C–D stretches of phosphirane, deuterated, with 3 quanta

In phosphirane (SMILES C1CP1), take 2 C–D bonds that share their C atom (with D in place of H), namely those of one CD₂ group, and no other motion. With Δrᵢ a bond's extension and Morse parameters a = 1.93 Å⁻¹, let xᵢ = aᵢΔrᵢ ∈ ℝ, pᵢ = −i∂/∂xᵢ and yᵢ = 1 − exp(−xᵢ). Masses, angles and B3LYP/def2-SVP force constants, rounded, give in cm⁻¹

H = 36.4(p₁² + p₂²) − 4.17p₁p₂ + 37500y₁² + 37200y₂² + 210y₁y₂.

With eigenvalues E₀ ≤ E₁ ≤ … counted by multiplicity, enclose the cluster E₆ to E₉, in which the bonds share 3 quanta. All claims are about this model, not about experiment.

Bounds, including derived ones and the highest Ritz value, are rounded outwards (lower ones down, upper ones up), and the fraction paid for each cross term is rounded up. Percentages come from the printed numbers.

Uncoupled, the Morse levels are 2336.664(v + ½) − 36.4(v + ½)² for bond 1 and 2327.299(v + ½) − 36.4(v + ½)² for bond 2. In products of those states the cluster's diagonal energies are 8887.3 for |30⟩; 9024.0 for |21⟩; 9014.6 for |12⟩; 8859.2 for |03⟩. Moving one quantum gives elements such as ⟨30|H|21⟩ = −99.7 and ⟨21|H|12⟩ = −115.2; for harmonic bonds 1 and 2 with a single quantum it would be −2.085·32.03 + 105/32.03 = −63.5, where 32.03 is the geometric mean of √(37500/36.4) and √(37200/36.4). The eigenvalues of this block are the usual local-mode estimate, and are not bounds.

To count levels, pay for each cross term out of its two squares (2|ab| ≤ a² + b²). That leaves 0.942 of the pᵢ² terms and 0.997 of the yᵢ² terms, so H is at least a sum of Morse oscillators with levels 2264.484(v + ½) − 34.2888(v + ½)² for bond 1 and 2255.408(v + ½) − 34.2888(v + ½)² for bond 2. It gives E₆ ≥ 8597.5, which is 181 too low. But it has just 10 states with at most 3 quanta, and the lowest of the others, |04⟩, proves E₁₀ ≥ 10578.6.

That is 1410 above the highest Ritz value in those 10 products, 9168.25, so Temple's inequality, with that Ritz vector's variance, gives E₉ ≥ 9151.27. For the other levels it would divide by spacings inside the cluster. Lehmann's method needs only the outer gap: if (H − λ)(H − 10578.6) is negative on a j-dimensional space, then E_(10−j) > λ. The table gives the distance between Lehmann's and Ritz's bounds before rounding (but with their floating-point margins), for three levels and for the widest in the cluster, which is also given relative to the cluster's spread of 384.

quanta in the basis | functions | E₀ | E₆ | E₉ | widest | widest/spread | time
≤ 3 | 10 | 0.0018 | 12 | 17 | 17 | 4.4% | 20 ms
≤ 5 | 21 | 1.4×10⁻⁵ | 2.1 | 0.63 | 2.1 | 0.55% | 20 ms
≤ 7 | 36 | 3.3×10⁻⁷ | 0.011 | 0.015 | 0.018 | 0.0047% | 30 ms
≤ 9 | 55 | 1.5×10⁻⁷ | 0.00035 | 0.00033 | 0.00043 | 0.00011% | 40 ms

The best enclosures are 2312.80094 ≤ E₀ ≤ 2312.80095 and the following. The last column is the Ritz state's weight on products with all quanta in one bond, uncertified.

level | enclosure | block's eigenvalue | which is | weight
E₆ | [8778.41108, 8778.41144] | 8782.51 | too high | 0.59
E₇ | [8839.14456, 8839.14497] | 8843.30 | too high | 0.88
E₈ | [8988.52513, 8988.52557] | 8992.84 | too high | 0.43
E₉ | [9162.60590, 9162.60624] | 9166.51 | too high | 0.10

The same calculation encloses the lower clusters. The lowest 2 levels of a cluster span [121.56, 121.57] with 1 quantum, [91.331, 91.332] with 2 and [60.733, 60.734] with 3. So for these C–D bonds the span provably shrinks from 1 to 3 quanta.

Gaps and ratios use the printed bounds unless stated. Intermediate decimals and uncertified values are each rounded from full precision.